Closing an energy window from both sides: 7 electrons in 7 orbitals of the radical [B]=CN

The radical CH₃BN (SMILES [B]=CN). Bond lengths in Å: B–C 1.40; C–N 1.42. We keep 7 electrons in 7 localized ROHF/cc-pVDZ orbitals of the doublet, and freeze the other 14. Filled in the mean field: 1 = σ(C–N), 2 = π(C–N), 3 = sp(B). Half filled: 4 = p(B) + p(C) − sp(N). Empty: 5 = p(B), 6 = π*(B–C), 7 = σ*(C–N).

H = Σ h_pq E_pq + ½ Σ (pq|rs)(E_pq E_rs − δ_qr E_ps), where E_pq = a_p†a_q + b_p†b_q, and a and b annihilate up and down electrons. Our bounds are for this finite model, defined by these rounded integrals, with h_pq = h_qp, (pq|rs) = (qp|rs) = (rs|pq) and all others zero. Repulsion integrals under 15 were replaced by their mean field. All energies are in millihartree.
h11 = −3530, h22 = −2809, h33 = −1855, h44 = −2325, h55 = −1847, h66 = −1924, h77 = −2432, h12 = 5, h13 = 19, h14 = 13, h15 = −86, h16 = 18, h17 = 149, h23 = 1, h24 = 63, h25 = 56, h26 = 4, h27 = 22, h34 = 5, h37 = 31, h46 = 220, h47 = −4, h56 = 1, h57 = 106
(11|11) = 762, (11|22) = 549, (11|33) = 202, (11|44) = 399, (11|55) = 245, (11|66) = 320, (11|77) = 686, (22|22) = 590, (22|33) = 176, (22|44) = 339, (22|55) = 207, (22|66) = 258, (22|77) = 523, (33|33) = 491, (33|44) = 286, (33|55) = 440, (33|66) = 394, (33|77) = 217, (44|44) = 426, (44|55) = 327, (44|66) = 386, (44|77) = 424, (55|55) = 490, (55|66) = 404, (55|77) = 264, (66|66) = 439, (66|77) = 345, (77|77) = 687
(12|12) = 66, (14|14) = 15, (17|17) = 157, (24|24) = 61, (26|26) = 17, (27|27) = 42, (34|34) = 16, (35|35) = 77, (36|36) = 61, (46|46) = 90, (47|47) = 21, (56|56) = 19, (67|67) = 15
(11|12) = −17, (11|15) = 41, (11|17) = −64, (11|24) = −38, (11|25) = −19, (11|27) = −23, (11|37) = −15, (11|46) = −109, (22|12) = 29, (22|14) = −26, (22|15) = 22, (22|17) = −92, (22|24) = −93, (22|25) = −19, (22|26) = 21, (22|27) = 20, (22|46) = −79, (33|17) = 25, (33|24) = 32, (33|46) = 78, (44|12) = −17, (44|17) = 49, (44|24) = 40, (44|26) = −25, (44|27) = −28, (44|46) = −53, (55|12) = −17, (55|17) = 35, (55|24) = 39, (55|27) = −18, (55|46) = 62, (66|12) = −21, (66|17) = 54, (66|24) = 49, (66|26) = −15, (66|27) = −28, (66|46) = 20, (77|12) = −35, (77|15) = 35, (77|17) = −25, (77|24) = −18, (77|25) = −17, (77|26) = −19, (77|27) = −18, (77|34) = −15, (77|46) = −116
(12|17) = −31, (12|24) = −32, (12|26) = 18, (12|47) = 18, (14|17) = 19, (17|24) = 65, (17|26) = −33, (17|27) = −39, (17|46) = −20, (24|26) = −27, (24|27) = −25, (26|46) = 21, (34|36) = 26, (47|67) = −17

We want a narrow window on the energy E of the lowest doublet. Is the lower bound or the trial state more at fault? The variational 2-RDM (two-electron reduced density matrix) lower bound, or bootstrap, is a semidefinite program. Its unknowns are the one- and two-body moments (expectation values), and it minimizes ⟨H⟩ under conditions that the true state meets. The moments that it finds, the minimizer, need not be those of any state. They can be taken real, and averaged over spin rotations. For an open shell, averaging over rotations makes the program smaller but the bound weaker. We start with the sum rules ⟨N⟩ = 7, ⟨E_pq N⟩ = 7⟨E_pq⟩ and ⟨S²⟩ = ¾, and with ⟨O†O⟩ ≥ 0 for every O that removes two electrons (the P condition), adds two (Q) or moves one (G). At each step we try further conditions, going on to larger ones, up to a limit, if none gains much. We shortlist them by their results, and from that list keep the cheapest that gains at least three quarters as much as the best. We then try some larger trial states, and take the smallest that would gain more than that condition did. As if full CI were out of reach, we allow at most 666 coefficients.

For orbital 1, say, α1 = a1†a1, β1 = b1†b1, α1′ = 1 − α1, n1 = E11, m1 = 2 − n1, q1 = n1 − 1, S1 is its spin, and s1 and d1 project on single and double occupation. A configuration lists the number of electrons in each orbital. The upper bound comes from a cheap configuration-interaction (CI) trial state, here CI in the configurations 2221000, 2201200, 0221002, 1122001, 2201020, 1121011, 1121002, 2202010 and 2021002, at −11378.905. Its main configurations, with their weights rounded down, are 2221000 95.0%, 2201200 2.6%, 2201020 0.82%, 2202010 0.46%, 0221002 0.43%, 1122001 0.28%. We start from the minimizer's likeliest configuration, and add others, now and later, in order of their gains in perturbation theory. Numbers are computed in floating point unless they are called proved. Proved bounds are rounded outwards. Unproved energies and gains can be off by 1 in their last digit, as we round them so that they add up. Working uses the printed numbers, an expectation value given without working uses the unrounded moments, and a 0 may be a small number rounded.

Step 1. P, Q and G give −11396.928, which leaves a gap of 18.023. We show a few of the moments, rounded, in units of 10⁻⁴. We mostly pick ones that differ a lot from the trial state's, or that a test below depends on.
moment | meaning | trial state | minimizer
d6 | π*(B–C) doubly occupied | 82 | 250
m3 | holes in sp(B) | 788 | 1967
q4 | excess electrons in orbital 4 | 75 | 733
s4 | orbital 4 singly occupied | 9925 | 9079
S4·S6 | spin correlation of orbital 4 and π*(B–C) | 0 | −277
E64 | an electron from orbital 4 to π*(B–C) | 49 | 574
E53² | a pair from sp(B) to p(B) | −3180 | −3793
Against the trial state, the minimizer changes the terms of H that move no electrons by +50.14. Among the others, it saves most on moving an electron from orbital 4 to π*(B–C) (−21.43).

Erdahl's T1 condition is ⟨O†O + OO†⟩ ≥ 0 for any sum O of products of three annihilators. The three-body terms cancel. T2 is like T1, but for products of a creator followed by two annihilators. The negative eigenvalues of the whole T1 matrix, over spin orbitals, add up to −3541 in those units, with most weight on products of the orbitals 345 (14%), 246 (10%), 346 (8%) and 236 (5%). Those of T2 add up to −12347, led by 6†46 (7%), 6†36 (6%), 6†35 (4%) and 5†36 (4%).

To find the numbered tests, we scan thousands of simple inequalities at the minimizer, and pick a few that it breaks, favouring short ones with a large estimated gain.

(1) The spin of π*(B–C) can't pair fully with σ(C–N) and orbital 4 at once. They have spin j ≤ 1, and its product with a spin ½ is at least −(j + 1)/2. So S6·(S1 + S4) ≥ −s6.
⟨s6 + S1·S6 + S4·S6⟩ = 64 + (−2) + (−277) = −215, which is impossible. The trial state gives 56.

(2) This tests the amplitude for moving an electron from orbital 4 to π*(B–C) with the T2 operators u = b6†a4a6 and v = b3†a3a6, writing (u,v) for ⟨u†v + vu†⟩.
(u,u) = ⟨α4α6β6′ + α4′α6′β6⟩ = ⟨β6 + α4α6 − α4β6 − α6β6⟩ = 282 + 14 − 198 − 250 = −152, which is already impossible
(v,v) = ⟨α3β3′α6 + α3′β3α6′⟩ = ⟨α3′ − α3′β3′ − α3′α6 + β3′α6⟩ = 983 − 610 − 259 + 269 = 383
(u,v) = ⟨−a3†b6†b3a4⟩ = 135
For O = 3u − v, (O,O) = 9(−152) + 383 − 6(135) = −1795, which is impossible. The trial state gives 252.

Three sets in braces give the orbitals for each of O's three factors. Doublet or quartet limits O to that spin. We can ask that a few orbitals have a positive reduced density matrix, with only the electron numbers and spins that the other orbitals can complete. Its higher moments are new unknowns, shared with any other condition on those orbitals.
A condition's cost is its number of Lagrange multipliers: one for an equation or inequality, and r(r + 1)/2 for each spin block with r rows, which makes 3724 for P, Q and G. Its least eigenvalue is that of its matrix at the current minimizer, in the moments' units, with a row for each distinct product of operators. Its gain is the rise in the bound when we add it and solve again. A density matrix has a row for each allowed state. Higher moments are chosen to make the least eigenvalue as large as possible, even where kept conditions share them.
To search for good orbitals for a type of condition, we estimate the gains of many choices, solve with up to three of the most promising, and list the best. Other candidates may just take the orbitals of a numbered test. In all we solve with 9 conditions, and list 7.
condition | cost | least eigenvalue | gain
(2) alone | 1 | – | 2.203
T1 on {3}{5}{4,6} | 13 | −315 | 1.981
T2 on {3,6}†{6}{3,4} | 46 | −189 | 2.689
density matrix of {1,4,6} | 105 | −9.9 | 2.118
quartet T2 on {3,4,6}†{3,5,6}{4,5,6} | 171 | −195 | 2.569
density matrices of {1,4,6}, {2,4,6} and {3,4,6} | 315 | −21 | 5.349
doublet T2 on {2,3,4,6}†{3,4}{3,6} | 406 | −156 | 1.063
We keep the density matrices of {1,4,6}, {2,4,6} and {3,4,6}, and the gap falls to 12.674.

We can also lower the upper bound. The trial state has 15 coefficients, one for each spin-adapted configuration, and we try some with more.
trial state | coefficients | fall in energy
the same CI with 2201101, 2122000, 2022001, 1220011, 2022010, 2120020, 0201202 and 1102201 added | 26 | 3.749
CI with at most one singly occupied orbital | 140 | −5.068
multireference CISD (up to two electrons moved from 2221000 or 2201200) | 274 | 5.394
CISDT (up to three electrons moved from 2221000) | 465 | 4.855
We move to multireference CISD (up to two electrons moved from 2221000 or 2201200), at −11384.299, and the gap falls to 7.280.

Step 2.
moment | meaning | trial state | minimizer
m3 | holes in sp(B) | 964 | 1297
s4 | orbital 4 singly occupied | 9809 | 9565
m2n7 | holes in π(C–N) times electrons in σ*(C–N) | 104 | 215
E64 | an electron from orbital 4 to π*(B–C) | 56 | 213
E75 | an electron from p(B) to σ*(C–N) | −82 | −162

The negative eigenvalues of T1 add up to −1700, led by 157 (6%), 127 (6%), 167 (5%) and 345 (5%). Those of T2 add up to −7723, led by 3†25 (3%), 6†35 (2%), 3†26 (2%) and 3†16 (2%).

(3) This tests the amplitude for moving an electron from p(B) to σ*(C–N) with the T2 operators u = b5†a5a7, v = b7†a5a7 and w = b1†a1a5.
(u,u) = ⟨α5β5′α7 + α5′β5α7′⟩ = ⟨β5 − α5β5 + α5α7 − β5α7⟩ = 394 − 370 + 35 − 40 = 19
(v,v) = ⟨α5α7β7′ + α5′α7′β7⟩ = ⟨β7 + α5α7 − α5β7 − α7β7⟩ = 131 + 35 − 40 − 80 = 46
(w,w) = ⟨α1β1′α5 + α1′β1α5′⟩ = ⟨α1′ − α1′β1′ − α1′α5 + β1′α5⟩ = 104 − 58 − 42 + 35 = 39
(u,v) = ⟨b7†b5 − b7†b5α5 − b7†b5α7⟩ = −81 − (−40) − 0 = −41
(u,w) = ⟨a7†b1†b5a1⟩ = −14
(v,w) = ⟨a1†b7†b1a7⟩ = 36
For O = 2u + 2v − w, (O,O) = 4(19) + 4(46) + 39 + 8(−41) − 4(−14) − 4(36) = −117, which is impossible. The trial state gives 38. Mixing in 117/155 ≈ 75% of the trial state would repair it, so alone it can close at most that much of the gap.

(4) This tests the amplitude for moving an electron from σ(C–N) to p(B) with the T1 operators u = a1a2a7, v = a2a5a7 and w = a1a2a5.
(u,u) = ⟨α1α2α7 + α1′α2′α7′⟩ = ⟨α7 + α1′α2′ − α1′α7 − α2′α7⟩ = 131 + 26 − 98 − 57 = 2
(v,v) = ⟨α2α5α7 + α2′α5′α7′⟩ = ⟨α2′ − α2′α5 − α2′α7 + α5α7⟩ = 130 − 39 − 57 + 35 = 69
(w,w) = ⟨α1α2α5 + α1′α2′α5′⟩ = ⟨α5 + α1′α2′ − α1′α5 − α2′α5⟩ = 394 + 26 − 42 − 39 = 339
(u,v) = ⟨a5†a1α2′ − a5†a1α7⟩ = 23 − (−6) = 29
(u,w) = ⟨a7†a5 − a7†a5α1′ − a7†a5α2′⟩ = −81 − (−12) − (−11) = −58
(v,w) = ⟨−a7†a1α2′ + a7†a1α5⟩ = −(−25) + (−5) = 20
For O = 6u − 2v + w, (O,O) = 36(2) + 4(69) + 339 − 24(29) + 12(−58) − 4(20) = −785, which is impossible. The trial state gives 179.

Braces limit O to some orbitals.
We solve with 20 conditions, and list 9. From a long list like this one we also drop some at random, but never the best of all.
condition | cost | least eigenvalue | gain
(3) alone | 1 | – | 0.050
T2 on {3,6}†{6}{3,4} | 46 | 15 | 0.000
density matrix of {1,5,7} | 105 | −1.0 | 0.187
T2 on {3,4}†{1,7}{2,7} | 126 | −27 | 0.177
T1 on {1,2,5,7} | 220 | −20 | 0.631
T1 on {1}{1,5,7}{1,2,4,5,6} | 238 | −28 | 0.756
density matrices of {1,5,7}, {2,5,7} and {3,5,7} | 315 | −2.3 | 0.287
T1 on {1,2,4,5,7} | 875 | −29 | 0.959
density matrices of {1,2,4,7} and {1,2,5,7} | 1886 | −0.81 | 1.856
The last addition has cut the gain of T2 on {3,6}†{6}{3,4} from 2.689 to 0.000. We keep the density matrices of {1,2,4,7} and {1,2,5,7}, and the gap falls to 5.424.

trial state | coefficients | fall in energy
the same CI with 1102021, 0201022 and 1022011 added | 279 | 0.273
the same CI with 1102021, 0201022, 1022011, 0202012, 0121012, 2101021, 0212002 and 0022012 added | 286 | 0.461
multireference CISD (up to two electrons moved from 2221000, 2201200 or 2201020) | 347 | 0.353
CI with at most three singly occupied orbitals | 560 | −1.247
The condition gained more, so the trial state stays.

Step 3.
moment | meaning | trial state | minimizer
m3 | holes in sp(B) | 964 | 1271
s4 | orbital 4 singly occupied | 9809 | 9576
S5·S6 | spin correlation of p(B) and π*(B–C) | 0 | 20
E64 | an electron from orbital 4 to π*(B–C) | 56 | 198
E64n7 | an electron from orbital 4 to π*(B–C), times electrons in σ*(C–N) | −15 | 81
Against the trial state, the minimizer changes the terms of H that move no electrons by +16.51. Among the others, it saves most on moving an electron from orbital 4 to π*(B–C) (−4.88), then a pair from sp(B) to π*(B–C) (−2.07).

The negative eigenvalues of T1 add up to −1219, led by 356 (8%), 167 (8%), 147 (6%) and 335 (5%). Those of T2 add up to −5738, led by 3†16 (3%), 6†35 (3%), 6†37 (2%) and 3†26 (2%).

(5) The spin of π*(B–C) can couple to p(B) only while that holds one electron, and S5·S6 is −¾ in a singlet and ¼ in a triplet. So S5·S6 ≤ ¼ s5.
⟨¼ s5 − S5·S6⟩ = ¼(30) − 20 = −12.5, which is impossible. The trial state gives 2.2.

(6) This tests the amplitude for moving an electron from orbital 4 to π*(B–C) with the T1 operators u = a1b6a7, v = a1b4a7 and w = b1a6a7.
(u,u) = ⟨α1β6α7 + α1′β6′α7′⟩ = ⟨α1′ − α1′β6 − α1′α7 + β6α7⟩ = 97 − 51 − 91 + 56 = 11
(v,v) = ⟨α1β4α7 + α1′β4′α7′⟩ = ⟨α1′ − α1′β4 − α1′α7 + β4α7⟩ = 97 − 59 − 91 + 72 = 19
(w,w) = ⟨β1α6α7 + β1′α6′α7′⟩ = ⟨β1′ − β1′α6 − β1′α7 + α6α7⟩ = 97 − 51 − 57 + 61 = 50
(u,v) = ⟨−b6†b4α1′ + b6†b4α7⟩ = −2 + 28 = 26
(u,w) = ⟨−a1†b6†b1a6⟩ = −5
(v,w) = ⟨−a6†b1†b4a1⟩ = −3
For O = 8u − 7v + w, (O,O) = 64(11) + 49(19) + 50 − 112(26) + 16(−5) − 14(−3) = −1265, which is impossible. The trial state gives 627. So alone it can close at most 1265/1892 ≈ 67% of the gap.

We solve with 21 conditions, and list 9.
condition | cost | least eigenvalue | gain
(6) alone | 1 | – | 0.110
T1 on {1}{7}{4,6} | 13 | −23 | 0.130
density matrix of {5,6} | 15 | −6.4 | 0.021
T1 on {1,2,4,5,7} | 875 | −5.9 | 0.023
density matrix of {3,4,5,6} | 943 | −1.1 | 1.679
doublet T2 on {3,4,6,7}†{3,5}{4,5,6,7} | 1830 | −33 | 0.266
quartet T2 on {1,2,3,4,5,6,7}†{1,4,5,6,7}{3,4,5,6,7} | 5565 | −45 | 0.389
doublet T2 on {1,3,5,6,7}†{3,5,6}{3,4,5,6,7} | 5565 | −54 | 0.364
all of T1 | 6958 | −68 | 1.849
We keep the density matrix of {3,4,5,6}, and the gap falls to 3.745.

trial state | coefficients | fall in energy
the same CI with 1102021, 0201022 and 1022011 added | 279 | 0.273
the same CI with 1102021, 0201022, 1022011, 0202012, 0121012, 2101021, 0212002 and 0022012 added | 286 | 0.461
multireference CISD (up to two electrons moved from 2221000, 2201200 or 2201020) | 347 | 0.353
The condition gained more, so the trial state stays.

Step 4.
moment | meaning | trial state | minimizer
m1n6 | holes in σ(C–N) times electrons in π*(B–C) | 14 | 183
m3n7 | holes in sp(B) times electrons in σ*(C–N) | 29 | 270
n6n7 | electrons in π*(B–C) times electrons in σ*(C–N) | 14 | 251
E64 | an electron from orbital 4 to π*(B–C) | 56 | 127
E71E62 | electrons from σ(C–N) to σ*(C–N) and from π(C–N) to π*(B–C) | 644 | 837

The negative eigenvalues of T1 add up to −901, led by 136 (8%), 147 (7%), 337 (6%) and 137 (6%). Those of T2 add up to −4405, led by 6†37 (5%), 3†16 (3%), 7†36 (3%) and 3†26 (2%).

T2′ extends T2 by letting each of its two squares add its own single annihilators, on any of the same orbitals, to O.
We solve with 6 conditions, and list 4.
condition | cost | least eigenvalue | gain
T2′ on {2,3,4,6} | 2928 | −32 | 0.343
doublet T2 on {3,4,6,7}†{3,4,6}{2,3,4,6,7} | 3570 | −66 | 0.298
all of T1 | 6958 | −59 | 0.931
quartet T2 on {1,2,3,4,6,7}†{1,3,4,5,6,7}{2,3,4,5,6,7} | 8001 | −45 | 0.530
We keep all of T1, and the gap falls to 2.814.

trial state | coefficients | fall in energy
the same CI with 1102021, 0201022 and 1022011 added | 279 | 0.273
the same CI with 1102021, 0201022, 1022011, 0202012, 0121012, 2101021, 0212002 and 0022012 added | 286 | 0.461
multireference CISD (up to two electrons moved from 2221000, 2201200 or 2201020) | 347 | 0.353
The condition gained more, so the trial state stays.

Step 5.
moment | meaning | trial state | minimizer
m3 | holes in sp(B) | 964 | 1126
s4 | orbital 4 singly occupied | 9809 | 9706
m3n7 | holes in sp(B) times electrons in σ*(C–N) | 29 | 162
E64 | an electron from orbital 4 to π*(B–C) | 56 | 125
E71E62 | electrons from σ(C–N) to σ*(C–N) and from π(C–N) to π*(B–C) | 644 | 790
Against the trial state, the minimizer changes the terms of H that move no electrons by +8.29. Among the others, it saves most on moving an electron from orbital 4 to π*(B–C) (−1.82), then two electrons from σ(C–N) and π(C–N) to π*(B–C) and σ*(C–N) (−0.97), then a pair from sp(B) to π*(B–C) (−0.90).

The whole T1 matrix has hardly any negative part. The negative eigenvalues of T2 add up to −749, led by 4†17 (4%), 6†46 (4%), 7†17 (4%) and 6†36 (3%).

We solve with 8 conditions, and list 7.
condition | cost | least eigenvalue | gain
density matrices of {1,2,3}, {1,2,6}, {1,3,4} and {1,3,5} | 420 | 0.09 | 0.020
quartet T2 on {1,2,3,4,5,6,7}†{1,5,6,7}{2,5,6,7} | 2485 | −5.9 | 0.031
doublet T2 on {1,2,4,6,7}†{1,7}{1,2,4,6,7} | 3240 | −14 | 0.083
quartet T2 on {1,2,3,4,6,7}†{1,3,4,5,6,7}{2,3,4,5,6,7} | 8001 | −5.0 | 0.074
T2′ on {2,3,4,6,7} | 10455 | −39 | 0.331
T2′ on {1,2,4,5,6,7}†{1,2,4,6,7}{1,2,4,5,6,7} | 28848 | −44 | 0.788
doublet T2 on {1,2,3,4,5,6,7}†{1,2,4,6,7}{1,2,4,5,6,7} | 30135 | −31 | 0.449
We keep T2′ on {1,2,4,5,6,7}†{1,2,4,6,7}{1,2,4,5,6,7}, and the gap falls to 2.026.

trial state | coefficients | fall in energy
the same CI with 1102021, 0201022 and 1022011 added | 279 | 0.273
the same CI with 1102021, 0201022, 1022011, 0202012, 0121012, 2101021, 0212002 and 0022012 added | 286 | 0.461
multireference CISD (up to two electrons moved from 2221000, 2201200 or 2201020) | 347 | 0.353
The condition gained more, so the trial state stays.

We stop here, at our limit of five steps.

These five additions cost 38950. Leaving out each addition in turn would lose 0.092, 0.036, 0.403, 0.261 and 0.788. For comparison, with the last trial state, P, Q and G would leave 5.295 with all of T1 at a cost of 6958, or 1.554 with all of T2′ at a cost of 74781.

For the member of the multiplet with Sz = S, which S₊ annihilates, instead of the average over rotations, P, Q and G alone would cost 10675 and leave an energy gap of 5.580.

For the conditions that we kept, the Lagrange multipliers write H as a constant plus terms with nonnegative expectation values (a sum-of-squares certificate, too long to print). Rounding them and the trial state, checking in exact arithmetic and rounding the result outwards proves −11386.326 ≤ E ≤ −11384.299.
Evaluating the certificate in the trial state shows where the remaining gap is, rounded so as to add up: 0.050 in P, 0.086 in Q, 0.422 in G, 0.086 in the density matrices of {1,4,6}, {2,4,6} and {3,4,6}, 0.048 in the density matrices of {1,2,4,7} and {1,2,5,7}, 0.307 in the density matrix of {3,4,5,6}, 0.311 in all of T1 and 0.716 in T2′ on {1,2,4,5,6,7}†{1,2,4,6,7}{1,2,4,5,6,7}. Full CI, which is affordable here, gives −11385.064, so 0.765 of the gap is the trial state's own error.